How low can the lattice energy of rigid-ion Zn₂GeO₄ be, over all crystal structures?

Ions are modelled as classical hard spheres with central point charges: Zn²⁺ of radius 0.6 Å, Ge⁴⁺ of radius 0.5 Å and O²⁻ of radius 1.4 Å. Two ions that don't overlap have the energy Z_i Z_j/r, with r in Å, so the unit is e²/(4πε₀ Å), about 14.4 eV. The radii only define a model, which needn't reproduce a real compound. Bound E₀, the infimum of the Ewald energy per formula unit over all periodic arrangements with the composition Zn₂GeO₄, at any density and with any cell.

Bounds are rounded outwards (lower ones down, upper ones up), and the separate crystals' energies up. Gaps come from the printed bounds, as does the final percentage saved, which is rounded up.

Onsager spreads each charge over its ion's surface. By Newton's theorem no pair energy changes, and the total with the self-energies Z²/(2R) is a nonnegative field energy. So E₀ ≥ −(8/0.6 + 16/0.5 + 16/1.4)/2 ≈ −(13.3333 + 32 + 11.4286)/2 ≥ −28.4. Shells of like sign may overlap, since that only lowers their repulsion. So the cations' shells can grow by δ if the anions' shrink by δ. The best δ solves 8/(0.6 + δ)² + 16/(0.5 + δ)² = 16/(1.4 − δ)², and δ = 0.53 gives E₀ ≥ −(8/1.13 + 16/1.03 + 16/0.87)/2 ≈ −(7.0796 + 15.534 + 18.3908)/2 ≥ −20.51.

The contact distances are Zn–Zn 1.2, Zn–Ge 1.1, Zn–O 2, Ge–Ge 1, Ge–O 1.9, O–O 2.8, and the radius ratios are 0.43 and 0.36. Each structure type (or its antitype) below has its free parameters tuned within a range and is shrunk until ions touch. Only the nearest shells are listed.
type | O around Zn | O around Ge | touching, to 0.5% | volume (Å³) | E, at most
spinel | 6 at 2.04, 2 at 3.54 | 4 at 1.90, 12 at 3.49 | Ge–O | 73.4 | −16.187
K₂NiF₄ (c/a = 2.83) | 1 at 2.00, 4 at 2.55 | 6 at 1.98, 16 at 4.43 | Zn–O, O–O | 87.8 | −15.558
The first is Fd-3m (origin choice 1) with a = 8.374, Ge at (0, 0, 0), Zn at (5/8, 5/8, 5/8), O at (0.381, 0.381, 0.381). Separate crystals, 2 ZnO (rock salt type, −3.495 each) + GeO₂ (rutile type, −9.611), give −16.601, which is lower.
The spinel type lies 4.323 above the better smearing bound. No shells overlap in it, so all of that is field energy.

More generally, replace each pair energy by a smooth h_ij(r) that is no larger beyond contact. If the matrix of Fourier transforms ĥ_ij(k) is positive semidefinite, the sum of h over all pairs and self-pairs is a sum of squares over k, so E₀ ≥ −[2h_ZnZn(0) + h_GeGe(0) + 4h_OO(0)]/2. A semidefinite program takes h_ij as a Gaussian-smoothed pair energy plus a polynomial in r² times a Gaussian, and interval arithmetic verifies it. Its dual is the relaxed optimum, a set of neighbour shells (uncertified, and counted only above 0.02 neighbours) that no crystal need have. Gaps are relative to the best lattice energy found.
method | O touching Zn | O touching Ge | h_ZnZn(0), h_GeGe(0), h_OO(0) | lower bound | gap | seconds (per Gaussian width)
ionic radii | – | – | 6.667, 32.000, 2.857 | −28.4 | 71% | –
shifted radii | – | – | 3.540, 15.534, 4.598 | −20.51 | 24% | –
degree 3 | 4.16 | 8.81 | 2.718, 11.682, 4.640 | −17.84 | 7.5% | 0.7
degree 7 | 3.8 | 7.84 | 2.6420, 11.3266, 4.5254 | −17.357 | 4.6% | 0.9
degree 15 | 3.77 | 7.71 | 2.657, 11.391, 4.478 | −17.309 | 4.3% | 1.3
degree 23 | 3.77 | 7.71 | 2.657, 11.390, 4.478 | −17.308 | 4.3% | 2.8
So −17.308 ≤ E₀ ≤ −16.601.

nearest shells | relaxed optimum | spinel type
Zn around Zn | 8.61 at 3.33, 1.51 at 4.05 | 6 at 2.96, 12 at 5.13
Ge around Zn | 1.76 at 3.23, 4.94 at 5.36 | 6 at 3.47, 8 at 5.44
O around Zn | 3.77 at 2.00, 8.55 at 3.64 | 6 at 2.04, 2 at 3.54
Ge around Ge | 10.3 at 3.14, 2.27 at 3.81 | 4 at 3.63, 12 at 5.92
O around Ge | 7.71 at 1.90, 19.3 at 3.54 | 4 at 1.90, 12 at 3.49
O around O | 12.6 at 2.80, 9.69 at 4.19 | 3 at 2.82, 6 at 2.96
Without the hard cores between like charges, the bound falls to −18.31, and the optimum has O–O pairs at 2.29.

So forming Zn₂GeO₄ from the separate crystals above can save at most 4.3% of their lattice energy.